Three spinless fermions on a ring with a well

Three spinless fermions (ħ = m = 1) move in the continuum on a ring of circumference 6, with −3 ≤ x ≤ 3, in the potential v(x) = −χ[−0.5, 0.5], where χ is 1 on its interval and 0 elsewhere. They have the softened dipolar repulsion w(r) = 2/(r² + 0.5625)^(3/2) along the chord r = (6/π)|sin(πΔx/6)|. E is the lowest level without flux. What does a flux Φ of half a quantum do?

Bounds, including those on w and one-particle levels, are rounded outwards (lower ones down, upper ones up). Tabulated gaps come from the printed numbers.

The lowest one-particle levels are:
Φ | orbital | free wavenumber | energy to first order in v | certified at least
0 | 1 | 0 | 0 − 0.167 | −0.320
0 | 2, 3 | ±(1/3)π | 0.548 − 0.167 ± 0.138 | 0.322, 0.514
0 | 4, 5 | ±(2/3)π | 2.193 − 0.167 ± 0.069 | 1.999, 2.085
0 | 6, 7 | ±π | 4.935 − 0.167 ± 0 | 4.761, 4.786
½ | 1, 2 | ±(1/6)π | 0.137 − 0.167 ± 0.159 | −0.295, 0.128
½ | 3, 4 | ±(1/2)π | 1.234 − 0.167 ± 0.106 | 1.017, 1.164
Dropping w gives E ≥ −0.320 + 0.322 + 0.514 = 0.516, and w ≥ w(6/π) ≥ 0.231 for each of three pairs raises that to 1.209.

A preliminary trial state gives E ≤ 2.12. Bazley's inequality w ≥ P[P(w + c)⁻¹P]⁻¹P − c holds for any projection P and shift c > 0. If P keeps the orbital products with energy under the cutoff 2.12 + 3c, all others stay at or above 2.12, and a finite matrix gives the bound. Projected singly, the pairs in the orbitals (1,2,3), even or odd under exchange, would trade means for harmonic means:
pair | number | ⟨w⟩ | 1/⟨1/(w + 0.2)⟩ − 0.2
(1,2) odd | 1 | 0.865 − 0.452 ≈ 0.413 | 0.331
(1,3) odd | 1 | 1.158 − 0.566 ≈ 0.592 | 0.414
(2,3) odd | 1 | 1.062 − 0.363 ≈ 0.699 | 0.482
First order is about 0.516 + 0.413 + 0.592 + 0.699 ≈ 2.220. The cutoff 2.72 keeps five states and gives 1.803. The best trial state's main configurations in the first eight orbitals have these uncertified weights.
orbitals | energy | in that matrix's lowest state | in the best trial state
(1,2,3) | −0.320 + 0.322 + 0.514 = 0.516 | 0.9981 | 0.9758
(1,4,5) | −0.320 + 1.999 + 2.085 = 3.764 | left out | 0.0132
(1,2,5) | −0.320 + 0.322 + 2.085 = 2.087 | 0.0019 | 0.0049
(2,4,5) | 0.322 + 1.999 + 2.085 = 4.406 | left out | 0.0022
(2,4,6) | 0.322 + 1.999 + 4.761 = 7.082 | left out | 0.0007
(2,5,7) | 0.322 + 2.085 + 4.786 = 7.193 | left out | 0.0006
(3,5,6) | 0.514 + 2.085 + 4.761 = 7.360 | left out | 0.0005
all others | – | under 0.0005 | 0.0021

Rayleigh–Ritz gives upper bounds, and gaps are relative to w's effect, 1.60.
c | cutoff | states | lower | upper | gap | time
0.2 | 2.72 | 5 | 1.80 | 2.22 | 26% | 30 ms
1 | 5.12 | 14 | 2.070 | 2.144 | 4.6% | 30 ms
3 | 11.12 | 48 | 2.1100 | 2.1173 | 0.46% | 30 ms
7 | 23.12 | 156 | 2.11468 | 2.11514 | 0.029% | 40 ms
15 | 47.12 | 474 | 2.114976 | 2.115014 | 0.0024% | 0.11 s
30 | 92.12 | 1339 | 2.114984 | 2.115011 | 0.0017% | 0.94 s
So 2.114984 ≤ E ≤ 2.115011. Even without w, the enclosures of the orbital energies would leave a gap of 2.7×10⁻⁵. The trial state has ⟨Σw⟩ ≈ 1.51 and largest natural occupations 0.997, 0.983, 0.982, 0.017.

The same method encloses the other state.
state | bound without w | main orbitals and weight | lower | upper | minus E
lowest level at Φ = ½ | 0.850 | (1,2,3), 98% | 2.414034 | 2.414058 | [0.299023, 0.299074]
The flux raises the ground state by between 0.299023 and 0.299074.

Other repulsions give:
w | ground state at Φ = 0 | at Φ = ½ | shift
0.2/(r² + 0.5625)^(3/2) | [0.68717, 0.68721] | [1.01536, 1.01539] | [0.32815, 0.32822]
0.5/(r² + 0.5625)^(3/2) | [0.93622, 0.93626] | [1.25838, 1.25842] | [0.32212, 0.32220]
1/(r² + 0.5625)^(3/2) | [1.34029, 1.34034] | [1.65358, 1.65362] | [0.31324, 0.31333]
3/(r² + 0.5625)^(3/2) | [2.85535, 2.85539] | [3.14358, 3.14362] | [0.28819, 0.28827]